A bound from hypervirial identities for an octic potential in three dimensions

(a) A particle in three dimensions has H = −∇² + V with V = 9r⁸ (ħ²/2m = 1). E₀ is its lowest energy with angular momentum ℓ = 1. Bound E₀ from below using only the relations between the moments of an eigenstate.
(b) As in (a), with ℓ = 2.
(c) As in (a), with ℓ = 3.

Bounds are rounded outwards (lower ones down, upper ones up). Gaps and percentages come from the rounded numbers as printed.

(a) Writing ψ = rYf(r), with Y a spherical harmonic, makes f a radial function in 5 dimensions, with ∇²f = f″ + 4f′/r and weight r⁴.

In an eigenstate the commutator of H with rⁿ⁺¹ d/dr averages to zero. Eliminating f′² by the equation of motion leaves E⟨rⁿ⟩ = ⟨rⁿV + rⁿ⁺¹V′/(2n + 2)⟩ − (n(n − 3)(n + 3)/(4(n + 1)))⟨rⁿ⁻²⟩. A combination of these reads E⟨w⟩ = ⟨wU⟩, and if its weight w(r) is positive then E ≥ inf U.

Here
  n = 2: E⟨r²⟩ = ⟨21r¹⁰ + 5/6⟩
The weight w = r² gives wU = 21r¹⁰ + 5/6, and
  r²(U − 7/3) = 21r¹⁰ − 7r²/3 + 5/6 = r²(r² − 1/3)²(21r⁴ + 14r² + 7) + (28/9)(r² − 1/2)² + 1/18 ≥ 0
so E₀ ≥ 7/3 > 2.33.

Add
  n = 4: E⟨r⁴⟩ = ⟨81r¹²/5 − 7r²/5⟩
  n = 6: E⟨r⁶⟩ = ⟨99r¹⁴/7 − 81r⁴/14⟩
The weight w = r⁶ − 15r⁴/8 + 15r²/16 = r²(r² − 15/16)² + 15r²/256 gives wU = 99r¹⁴/7 − 243r¹²/8 + 315r¹⁰/16 − 81r⁴/14 + 21r²/8 + 25/32, and
  r²(16r⁴ − 30r² + 15)(U − 787/112) = 1584r¹⁴/7 − 486r¹² + 315r¹⁰ − 787r⁶/7 + 6621r⁴/56 − 7101r²/112 + 25/2 = (r² − 1/2)²[(r² − 5/6)²(1584r⁶/7 + 822r⁴/7 + 261r²/7 + 653/21) + 8(r² − 7/4)² + 41r²/126 + 2953/756] + 36r⁸/7 ≥ 0
so E₀ ≥ 787/112 > 7.02.

Upper bound. The mean energy of any trial state is at least E₀. The state f = e^(−ar²/2) has ⟨rⁿ⁺²⟩/⟨rⁿ⟩ = (n + 5)/(2a), and kinetic energy 5a/2. So ⟨H⟩ = 5a/2 + 31185/(16a⁴), which has a minimum near a = 5.00, and a = 5 gives E₀ ≤ 25/2 + 6237/2000 = 31237/2000 < 15.62.

A more flexible state does better. Take f = (1 + 5r²)φ with φ = e^(−15r²/4), so that f′/φ = 5r/2 − 75r³/2. Averaging over the normalized φ², ⟨rⁿ⁺²⟩/⟨rⁿ⟩ = (n + 5)/15, so ⟨r²⟩ = 1/3, ⟨r⁴⟩ = 7/45, ⟨r⁶⟩ = 7/75, ⟨r⁸⟩ = 77/1125, ⟨r¹⁰⟩ = 1001/16875 and ⟨r¹²⟩ = 1001/16875. Then
  norm = ⟨25r⁴ + 10r² + 1⟩ = 35/9 + 10/3 + 1 = 74/9
  kinetic = ⟨5625r⁶/4 − 375r⁴/2 + 25r²/4⟩ = 525/4 − 175/6 + 25/12 = 625/6
  potential = ⟨225r¹² + 90r¹⁰ + 9r⁸⟩ = 1001/75 + 2002/375 + 77/125 = 7238/375
and E₀ ≤ (625/6 + 7238/375)/(74/9) < 15.02.

So 7.02 ≤ E₀ ≤ 15.02, a gap of 54% of the height above the bottom of the well. Numerically (uncertified) E₀ ≈ 14.680. On the same scale the lower bounds 2.33 and 7.02 miss it by 84% and 52%, and the upper bounds 15.62 and 15.02 by 6.4% and 2.3%.

(b) Writing ψ = r²Yf(r), with Y a spherical harmonic, makes f a radial function in 7 dimensions, with ∇²f = f″ + 6f′/r and weight r⁶.

Eliminating f′² by the equation of motion leaves E⟨rⁿ⟩ = ⟨rⁿV + rⁿ⁺¹V′/(2n + 2)⟩ − (n(n − 5)(n + 5)/(4(n + 1)))⟨rⁿ⁻²⟩.

Here
  n = 2: E⟨r²⟩ = ⟨21r¹⁰ + 7/2⟩
The weight w = r² gives wU = 21r¹⁰ + 7/2, and
  r²(U − 49/6) = 21r¹⁰ − 49r²/6 + 7/2 = (r² − 1/2)²(21r⁶ + 21r⁴ + 63r²/4 + 161/96) + (847/96)(r² − 13/22)² ≥ 0
so E₀ ≥ 49/6 > 8.16.

Upper bound. The state f = e^(−ar²/2) has ⟨rⁿ⁺²⟩/⟨rⁿ⟩ = (n + 7)/(2a), and kinetic energy 7a/2. So ⟨H⟩ = 7a/2 + 81081/(16a⁴), which has a minimum near a = 5.66, and a = 6 gives E₀ ≤ 21 + 1001/256 = 6377/256 < 24.92.

A more flexible state does better. Take f = (1 + 6r²)φ with φ = e^(−15r²/4), so that f′/φ = 9r/2 − 45r³. Averaging over the normalized φ², ⟨rⁿ⁺²⟩/⟨rⁿ⟩ = (n + 7)/15, so ⟨r²⟩ = 7/15, ⟨r⁴⟩ = 7/25, ⟨r⁶⟩ = 77/375, ⟨r⁸⟩ = 1001/5625, ⟨r¹⁰⟩ = 1001/5625 and ⟨r¹²⟩ = 17017/84375. Then
  norm = ⟨36r⁴ + 12r² + 1⟩ = 252/25 + 28/5 + 1 = 417/25
  kinetic = ⟨2025r⁶ − 405r⁴ + 81r²/4⟩ = 2079/5 − 567/5 + 189/20 = 6237/20
  potential = ⟨324r¹² + 108r¹⁰ + 9r⁸⟩ = 204204/3125 + 12012/625 + 1001/625 = 269269/3125
and E₀ ≤ (6237/20 + 269269/3125)/(417/25) < 23.87.

So 8.16 ≤ E₀ ≤ 23.87, a gap of 67% of the height above the bottom of the well. Numerically (uncertified) E₀ ≈ 23.535. On the same scale the lower bound misses it by 65%, and the upper bounds 24.92 and 23.87 by 5.9% and 1.4%.

(c) Writing ψ = r³Yf(r), with Y a spherical harmonic, makes f a radial function in 9 dimensions, with ∇²f = f″ + 8f′/r and weight r⁸.

Eliminating f′² by the equation of motion leaves E⟨rⁿ⟩ = ⟨rⁿV + rⁿ⁺¹V′/(2n + 2)⟩ − (n(n − 7)(n + 7)/(4(n + 1)))⟨rⁿ⁻²⟩.

Here
  n = 2: E⟨r²⟩ = ⟨21r¹⁰ + 15/2⟩
The weight w = r² gives wU = 21r¹⁰ + 15/2, and
  r²(U − 1103/81) = 21r¹⁰ − 1103r²/81 + 15/2 = (r² − 2/3)²(21r⁶ + 2111r⁴/96 + 1439r²/72 + 135/8) + 577r⁸/96 ≥ 0
so E₀ ≥ 1103/81 > 13.6.

Upper bound. The state f = e^(−ar²/2) has ⟨rⁿ⁺²⟩/⟨rⁿ⟩ = (n + 9)/(2a), and kinetic energy 9a/2. So ⟨H⟩ = 9a/2 + 173745/(16a⁴), which has a minimum near a = 6.27, and a = 6 gives E₀ ≤ 27 + 2145/256 = 9057/256 < 35.4.

So 13.6 ≤ E₀ ≤ 35.4, a gap of 65% of the height above the bottom of the well. Numerically (uncertified) E₀ ≈ 33.78. On the same scale the lower bound misses it by 60%, and the upper by 4.8%.